Cutting a C₂₀H₁₄ dication with four hexagons into fragments: lower bounds in the Hubbard model

The neutral parent is C₂₀H₁₄, with the SMILES C=Cc1cccc2c1ccc1cc3ccccc3cc12. Its 20 carbons, numbered in that order, have one π orbital each, and the 23 bonds are 1–2–…–20, 3–8, 7–20, 11–20 and 13–18. The Hamiltonian is H = −t Σ hᵢⱼ + U Σ nᵢ↑nᵢ↓, where hᵢⱼ = Σσ (c†ᵢσ cⱼσ + h.c.) hops along a bond. Here t = 1 and U = 2, so energies are in units of t.

We bound E₀, the lowest energy of this finite lattice model with 18 π electrons, using interacting pieces of at most six atoms.

Bounds are rounded outwards (lower ones down, upper ones up, after a tiny safety margin that can shift even round values), unless marked “about”. Gaps and percentages come from the printed numbers.

From above, the best determinant found, which breaks spin symmetry with |n↑ − n↓| up to 0.48, gives −18.599 and a matrix-product state of bond dimension 300 gives E₀ ≤ −19.767, with a hopping energy of −25.4. For a lower bound, put xᵢ = nᵢ − 1 and qᵢ = xᵢ²/2. Since Σxᵢ = −2, the on-site terms equal 2Σqᵢ − 2, and any multiple μ(Σxᵢ + 2) can be subtracted. If H is cut into pieces, E₀ is at least the sum of their lowest eigenvalues, each taken over all electron numbers N and spins S (Anderson's bound).

Start with the bonds. Each term is shared equally among those of the 23 pieces that contain it. Here μ = −2.4, which leaves a constant of 2.8. Like pieces share a row.

piece | how many | N, S | energy ≥
−h₁₂ + 2q₁ + q₂ + 2.4x₁ + 1.2x₂ | 1 | 1, 1/2 | −2.110
−h₂₃ + q₂ + (2/3)q₃ + 1.2x₂ + 0.8x₃ | 11 | 2, 0 | −1.653
−h₃₈ + (2/3)(q₃ + q₈) + 0.8(x₃ + x₈) | 5 | 2, 0 | −1.695
−h₄₅ + q₄ + q₅ + 1.2(x₄ + x₅) | 6 | 1, 1/2 | −1.701

So E₀ ≥ 2.8 − 2.110 − 11×1.653 − 5×1.695 − 6×1.701 = −36.174. The pieces' ground states disagree: ⟨q₄⟩ is 0.206 in {3, 4} but 0.250 in {4, 5} (the trial state has 0.185). Moving a little of a term to the piece where it contributes the higher energy raises the sum.

The next table tunes the shares, then adds a free-electron piece that spans the whole graph (its minimum is −Σ|one-electron levels|), and then lets overlapping pieces trade terms Sᵢ·Sⱼ, xᵢxⱼ and longer hops that cancel in the sum. Each entry has its own tuned μ. A piece that lies inside a larger one is dropped. A linking piece is a bond that those rings miss, with its neighbours if that makes at most six.

pieces | how many | atoms in each | equal | tuned | free piece | trades | gap/hopping energy | seconds
bonds | 23 | 2 | −35.59 | −35.25 | −24.75 | −24.75 | 20% | 4.0
stars (an atom and its neighbours) | 19 | 3–4 | −24.12 | −22.90 | −22.43 | −21.87 | 8.3% | 5.6
connected triples | 33 | 3 | −26.60 | −25.70 | −23.15 | −22.57 | 11% | 13
hexagons with linking pieces | 5 | 5–6 | −22.96 | −22.56 | −21.73 | −21.31 | 6.1% | 19
connected sets of four | 55 | 4 | −26.47 | −22.50 | −22.12 | −21.47 | 6.7% | 130
bonds with all their neighbours | 22 | 4–6 | −24.32 | −22.16 | −21.85 | −20.93 | 4.6% | 77

For the bonds with all their neighbours, the three steps remove 47%, 7% and 20% of the equal shares' gap. Without the free piece, the tuned bonds do worse than simply dropping U, which gives about −26.68.

Here is a whole certificate on the hexagons with linking pieces, with the shares from the column “free piece” rounded. Here μ = −0.9, which leaves a constant of −0.2. A piece's slack is its mean in the trial state less its bound.

piece | copies | N, S | energy ≥ | slack
−0.85h₁₂ − 0.8h₂₃ − 0.4h₃₄ − 0.35h₃₈ + 2(q₁ + q₂) + 1.45q₃ + 0.35q₄ + 0.3q₈ + 0.85(x₁ + x₂) + 0.4x₃ + 0.05(x₄ + x₈) | 1 | 4, 0 | −2.095 | 0.188
−0.4h₃₄ − 0.3h₃₈ − 0.85h₄₅ − 0.8h₅₆ − 0.5h₆₇ − 0.25h₇₈ + 0.55(q₃ + q₈) + 1.65q₄ + 2(q₅ + q₆) + 1.25q₇ + 0.35x₃ + 0.7x₄ + 0.8x₅ + 0.75x₆ + 0.45x₇ + 0.25x₈ | 1 | 5, 1/2 | −2.586 | 0.294
−0.25(h₇₈ + h₇,₂₀ + h₁₁,₂₀) − 0.6h₈₉ − 0.7h₉,₁₀ − 0.55h₁₀,₁₁ + 0.75q₇ + 1.15q₈ + 2(q₉ + q₁₀) + 1.1q₁₁ + 0.8q₂₀ + 0.25x₇ + 0.4(x₈ + x₁₁) + 0.75x₉ + 0.8x₁₀ + 0.3x₂₀ | 1 | 6, 0 | −1.993 | 0.352
−0.4h₁₁,₁₂ − 0.25h₁₁,₂₀ − 0.45(h₁₂,₁₃ + h₁₈,₁₉ + h₁₉,₂₀) − 0.2h₁₃,₁₈ + 0.9q₁₁ + 2(q₁₂ + q₁₉) + 0.8(q₁₃ + q₁₈) + 1.2q₂₀ + 0.25(x₁₁ + x₁₃ + x₁₈) + 0.7x₁₂ + 0.65x₁₉ + 0.3x₂₀ | 1 | 6, 0 | −1.561 | 0.447
−0.55(h₁₃,₁₄ + h₁₇,₁₈) − 0.35h₁₃,₁₈ − 0.85h₁₄,₁₅ − 0.9h₁₅,₁₆ − 0.8h₁₆,₁₇ + 1.2(q₁₃ + q₁₈) + 2(q₁₄ + q₁₅ + q₁₆ + q₁₇) + 0.45(x₁₃ + x₁₈) + 0.8(x₁₄ + x₁₅ + x₁₆ + x₁₇) | 1 | 5, 1/2 | −3.263 | 0.234
−0.15(h₁₂ + h₄₅ + h₁₄,₁₅) − 0.2(h₂₃ + h₃₄ + h₅₆ + h₁₆,₁₇) − 0.35h₃₈ − 0.5(h₆₇ + h₇₈ + h₁₁,₂₀) − 0.75h₇,₂₀ − 0.4h₈₉ − 0.3h₉,₁₀ − 0.45(h₁₀,₁₁ + h₁₃,₁₄ + h₁₃,₁₈ + h₁₇,₁₈) − 0.6h₁₁,₁₂ − 0.55(h₁₂,₁₃ + h₁₈,₁₉ + h₁₉,₂₀) − 0.1h₁₅,₁₆ + 0.05(x₁ + x₂) + 0.15(x₃ + x₄ + x₆ + x₉) + 0.1(x₅ + x₁₀ + x₁₄ + x₁₅ + x₁₆ + x₁₇) + 0.2(x₇ + x₈ + x₁₂ + x₁₃ + x₁₈) + 0.25(x₁₁ + x₁₉) + 0.3x₂₀ | 1 | free | −10.094 | 0.510

So E₀ ≥ −0.2 − 2.095 − 2.586 − 1.993 − 1.561 − 3.263 − 10.094 = −21.792. The slacks add up to 2.025, which is this certificate's gap, and 25% of that lies in the free piece. The best entry in the table of all the cuts gives −20.93 ≤ E₀ ≤ −19.767.